30 free fermions in a floor plan of seven rectangles

A B ·
C D E
F G ·

The lettered columns are 2, 1 and 2 wide, and the rows, from the top, 1, 2 and 2 high. Spinless fermions fill the lowest 30 levels λₙ of the continuum −∇² in their union, which has hard walls. Bound each level and the total energy. How evenly do they spread?

Bounds are rounded outwards (lower ones down, upper ones up). Gaps and percentages come from the printed bounds.

With area 19, the Li–Yau bound on the sum is 2π×30²/19 ≥ 297.6. Cutting the region into rectangles, and freeing each side that isn't entirely wall, lowers every level. A rectangle's levels are π² times the sum of (half-waves/length)² along x and y:

piece | size | hard on | levels/π²
ABCDFG | 3×5 | left, bottom, top | (1/6)² + (1/5)² = 61/900; (1/6)² + (2/5)² = 169/900; (1/2)² + (1/5)² = 29/100; (1/6)² + (3/5)² = 349/900; (1/2)² + (2/5)² = 41/100; (1/2)² + (3/5)² = 61/100; (1/6)² + (4/5)² = 601/900; (5/6)² + (1/5)² = 661/900; (5/6)² + (2/5)² = 769/900; (1/2)² + (4/5)² = 89/100; (1/6)² + 1 = 37/36; (5/6)² + (3/5)² = 949/900; (1/2)² + 1 = 5/4; (5/6)² + (4/5)² = 1201/900; (7/6)² + (1/5)² = 1261/900; (1/6)² + (6/5)² = 1321/900; (7/6)² + (2/5)² = 1369/900; (1/2)² + (6/5)² = 169/100; (5/6)² + 1 = 61/36; (7/6)² + (3/5)² = 1549/900; (1/6)² + (7/5)² = 1789/900; (7/6)² + (4/5)² = 1801/900; (5/6)² + (6/5)² = 1921/900; (1/2)² + (7/5)² = 221/100; (3/2)² + (1/5)² = 229/100; too high: (7/6)² + 1 = 85/36
E | 2×2 | right, bottom, top | (1/4)² + (1/2)² = 5/16; (3/4)² + (1/2)² = 13/16; (1/4)² + 1 = 17/16; (3/4)² + 1 = 25/16; (5/4)² + (1/2)² = 29/16; too high: (1/4)² + (3/2)² = 37/16

Hard partitions raise every level:

piece | size | levels/π²
ABCDFG | 3×5 | (1/3)² + (1/5)² = 34/225; (1/3)² + (2/5)² = 61/225; (1/3)² + (3/5)² = 106/225; (2/3)² + (1/5)² = 109/225; (2/3)² + (2/5)² = 136/225; (1/3)² + (4/5)² = 169/225; (2/3)² + (3/5)² = 181/225; 1 + (1/5)² = 26/25; (2/3)² + (4/5)² = 244/225; (1/3)² + 1 = 10/9; 1 + (2/5)² = 29/25; 1 + (3/5)² = 34/25; (2/3)² + 1 = 13/9; (1/3)² + (6/5)² = 349/225; 1 + (4/5)² = 41/25; (4/3)² + (1/5)² = 409/225; (2/3)² + (6/5)² = 424/225; (4/3)² + (2/5)² = 436/225; 1 + 1 = 2; (1/3)² + (7/5)² = 466/225; (4/3)² + (3/5)² = 481/225; (2/3)² + (7/5)² = 541/225; (4/3)² + (4/5)² = 544/225; 1 + (6/5)² = 61/25; too high: (1/3)² + (8/5)² = 601/225
E | 2×2 | (1/2)² + (1/2)² = 1/2; (1/2)² + 1 = 5/4; 1 + (1/2)² = 5/4; 1 + 1 = 2; (1/2)² + (3/2)² = 5/2; (3/2)² + (1/2)² = 5/2; too high: 1 + (3/2)² = 13/4

Crouzeix–Raviart levels μₙ on triangles of diameter at most h give 1/λₙ ≤ 1/μₙ + (0.1893h)² (Liu). This proves λ₃₂ ≥ 25.8, which lets the Lehmann–Goerisch method turn 31 piecewise polynomial Ritz functions into lower bounds. Level by level, there are four lower bounds and two upper ones:

n | ≥ cut | ≥ enclosing 5×5 box | ≥ Liu | ≥ Lehmann | ≤ Ritz | ≤ partitioned
1 | 0.66 | 0.78 | 1.29 | 1.29449 | 1.29450 | 1.50
2 | 1.85 | 1.97 | 2.55 | 2.55671 | 2.55672 | 2.68
3 | 2.86 | 1.97 | 3.27 | 3.28899 | 3.28900 | 4.65
4 | 3.08 | 3.15 | 4.59 | 4.60752 | 4.60753 | 4.79
5 | 3.82 | 3.94 | 4.81 | 4.82620 | 4.82621 | 4.94
6 | 4.04 | 3.94 | 5.72 | 5.74825 | 5.74827 | 5.97
7 | 6.02 | 5.13 | 7.22 | 7.25227 | 7.25228 | 7.42
8 | 6.59 | 5.13 | 7.42 | 7.46086 | 7.46088 | 7.94
9 | 7.24 | 6.71 | 8.13 | 8.17424 | 8.17425 | 10.27
10 | 8.01 | 6.71 | 10.04 | 10.12350 | 10.12352 | 10.71
11 | 8.43 | 7.10 | 10.60 | 10.67158 | 10.67159 | 10.97
12 | 8.78 | 7.89 | 10.85 | 10.92473 | 10.92474 | 11.45
13 | 10.14 | 7.89 | 11.05 | 11.13347 | 11.13349 | 12.34
14 | 10.40 | 9.86 | 11.72 | 11.80272 | 11.80273 | 12.34
15 | 10.48 | 9.86 | 12.91 | 13.01295 | 13.01297 | 13.43
16 | 12.33 | 10.26 | 13.89 | 14.00330 | 14.00331 | 14.26
17 | 13.17 | 10.26 | 15.07 | 15.21942 | 15.21944 | 15.31
18 | 13.82 | 11.44 | 15.22 | 15.36237 | 15.36238 | 16.19
19 | 14.48 | 11.44 | 15.91 | 16.08041 | 16.08044 | 17.95
20 | 15.01 | 12.63 | 16.33 | 16.49866 | 16.49870 | 18.60
21 | 15.42 | 13.42 | 18.10 | 18.29760 | 18.29766 | 19.13
22 | 16.67 | 13.42 | 18.65 | 18.87623 | 18.87627 | 19.74
23 | 16.72 | 14.60 | 19.54 | 19.73919 | 19.73922 | 19.74
24 | 16.98 | 14.60 | 19.79 | 20.04237 | 20.04244 | 20.45
25 | 17.88 | 15.79 | 20.13 | 20.40212 | 20.40220 | 21.10
26 | 19.61 | 15.79 | 20.97 | 21.23730 | 21.23741 | 23.74
27 | 19.75 | 16.18 | 22.07 | 22.41685 | 22.41711 | 23.87
28 | 21.06 | 16.18 | 23.23 | 23.54685 | 23.54754 | 24.09
29 | 21.81 | 17.76 | 23.48 | 23.79879 | 23.79953 | 24.68
30 | 22.60 | 17.76 | 24.08 | 24.42673 | 24.42746 | 24.68

Below, bracketing sums the cut and partitioned columns, and the finer Liu row and the last row sum theirs. The other rows are separate runs. Rows with a polynomial degree use Lehmann–Goerisch and Ritz, on meshes that are plain or graded towards the re-entrant corners. Liu's totals are compared with the last upper bound.

method | size | total ≥ | total ≤ | gap/upper | time
bracketing | 2 and 2 pieces | 349 | 425 | 18% | –
Liu, h = 0.45 | 944 edges | 347.7 | – | 14% | 0.2 s
Liu, h = 0.11 | 15584 edges | 398.6 | – | 1.1% | 4.6 s
degree 2 | 289 functions | no bound, as Ritz value 31 is 26.51 | 415.4 | – | 20 ms
degree 3 | 679 functions | 397.8 | 403.5 | 1.4% | 70 ms
degree 3, graded | 937 functions | 399.5 | 403.3 | 0.94% | 0.1 s
degree 5, graded | 3411 functions | 402.8266 | 402.8298 | 0.00079% | 0.5 s

A uniform gas would have 1.58 particles per unit area. The trial determinant has these densities, uncertified and rounded one by one:

1.42 1.28    ·
1.77 1.92 1.46
1.58 1.41    ·